Delsarte–Yudin and Cohn–Woo three-point bounds for 9 axes on ℝP³ with the long-range repulsion −r

N = 9 undirected axes in ℝ⁴ act as classical particles. Two at an angle θ have the distance r = sin θ. (As unit quaternions they are orientations of a rigid body, and θ is half the rotation angle.) The energy E sums −r over all 36 pairs, and E₀ is its minimum.

Bounds are rounded outwards (lower ones down, upper ones up). The percentages that pairs and triples leave or close come from the printed bounds, and shares of the slack are rounded so that they add up.

With t = cos²θ, a pair has f(t) = −(1 − t)^(1/2). The zonal polynomials of ℝP³ are P₁ = (4t − 1)/3, P₂ = (16t² − 12t + 1)/5, P₃ = (64t³ − 80t² + 24t − 1)/7, P₄ = (256t⁴ − 448t³ + 240t² − 40t + 1)/9, … By the addition theorem, each structure factor S_k = 1 + (2/9) Σ_pairs P_k(t) is a sum of squares. For h = Σ c_k P_k,
E = 40.5 c₀ − 4.5 h(1) + Σ_pairs (f − h) + 4.5 Σ_(k≥1) c_k S_k,
so E₀ ≥ 40.5 c₀ − 4.5 h(1) if h ≤ f and c₁, c₂, … ≥ 0.

Where should h touch f? The uniform moments are ⟨t^j⟩ = 1/4, 1/8, … If S₁ to S_m vanished, a particle's 8 partners would have Σ t^j = 9⟨t^j⟩ − 1 = 5/4, 1/8, … up to j = m. Rule m, the Gauss or Radau quadrature for these sums, puts w partners at each root t of a polynomial. As f's derivatives are nonnegative, its Hermite interpolant there is an h ≤ f. Each has c_k ≥ 0, and proves E₀ ≥ 4.5 Σ w f. The last column is the rule's own 1 + Σ w P_(m+1)(t), which no real configuration can make negative. All entries are calculated from the unrounded t and w.
m | polynomial | t (w) | f(t) | lower bound | S_(m+1)
1 | 32t − 5 | 5/32 (8) | −0.9186 | −33.0682 | 0.23
At m = 2 the rule needs w = −4.5 at t = 0. Rule 1 has S₃ = 2.2, S₄ = 0.16, S₅ = 1.2, S₆ = 1.4, S₇ = 0.43, and nothing negative up to k = 12, so by duality those degrees add nothing.

The tangent at t = 0.15 is, to 5 decimals,
h = −0.92195 + 0.54233(t − 0.15)
= −1.0033 + 0.54233t
= −0.86772 + 0.40674 P₁.
Here f − h = (t − 0.15)² f⁽²⁾(ξ)/2 ≥ 0, h(1) = −0.46098 and E₀ ≥ −33.069.

Rule 1 needs equiangular axes with Σ_z (x·z)(z·y) = (9/4) x·y. Among the 7 triangles on a pair, positive minus negative products of cosines would number (1/4)/√t = 0.6325, so 3.816 would be positive, which isn't an integer. About one particle, each of its partners would see others at azimuthal cosines 0.283 (×3.816), −0.654 (×3.184), so (from the unrounded values) their structure factors on S² would start 0, 0, 0.49, 0.03, 3.21, 1.44, −0.79, first negative at k = 7.

For three distinct particles x, y, z let u = x·y, v = x·z, p = y·z − uv and q = (1 − u²)(1 − v²). The zonal polynomials of the azimuths about x become Q₀ = 1, Q₁ = p, Q₂ = (3p² − q)/2, Q₃ = (5p³ − 3pq)/2, Q₄ = (35p⁴ − 30p²q + 3q²)/8, Q₅ = (63p⁵ − 70p³q + 15pq²)/8, … Averaged over triples, for i, j of the parity of k, M_k[i, j] = 7⟨u^i v^j Q_k⟩ + ⟨u^(i+j) (1 − u²)^k⟩ is positive semidefinite, by the same addition theorem, and the Gram determinant requires q ≥ p². A semidefinite program adds this up to total degree D, and interval arithmetic verifies its bound.
D | moments | nearest shells t (w) with w > 0.06, uncertified | lower bound | seconds
8 | 14 | 0.16 (8) | no gain | 0.1
12 | 33 | 0.16 (8) | no gain | 0.2
16 | 63 | 0.0008 (0.5), 0.05 (0.2), 0.17 (7.2), 0.24 (0.1) | −33.0565 | 1.1
20 | 107 | 0.02 (0.7), 0.15 (2.4), 0.18 (4.9) | −33.0561 | 8.5

The best of 1000 numerical descents has, numerically, 2 kinds of site (6 + 3). Its pairs lie at t = 0.056 (×6), 0.068 (×3), 0.099 (×3), 0.120 (×6), 0.213 (×12), 0.253 (×6), where f = −0.9717, −0.9654, −0.9494, −0.9380, −0.8869, −0.8645 (at the unrounded t). Its verified energy gives −33.0561 ≤ E₀ ≤ −33.0323. Random positions average −30.558, so the correlation energy (the amount that the upper bound saves) is 2.474. Pairs alone leave 1.5% of the correlation energy. Triples close 0% of that at D = 8, 0% at D = 12, 32.6% at D = 16 and 33.7% at D = 20, leaving 0.96%.

At D = 16 the gain over pairs (uncertified) falls to 53% without M₁ and 78% without M₂. It stays above 95% without any one of q ≥ p², M₀, M₃, M₄ and M₅. These tests don't cover the other constraints. At D = 20, S₁ to S₃ are 0, 0.28, 2.0 in the relaxed optimum (where 0 means under 10⁻⁴) and 0.0023, 0.36, 1.9 in the trial. On the trial, the certificate's slack comes from penalized triangles (42%), M₁ (21%), M₂ (17%), M₇ (15%) and smaller terms (5%). No pair's slack can exceed the gap, so interval bounds on it show that a ground state has every r ≥ 0.11.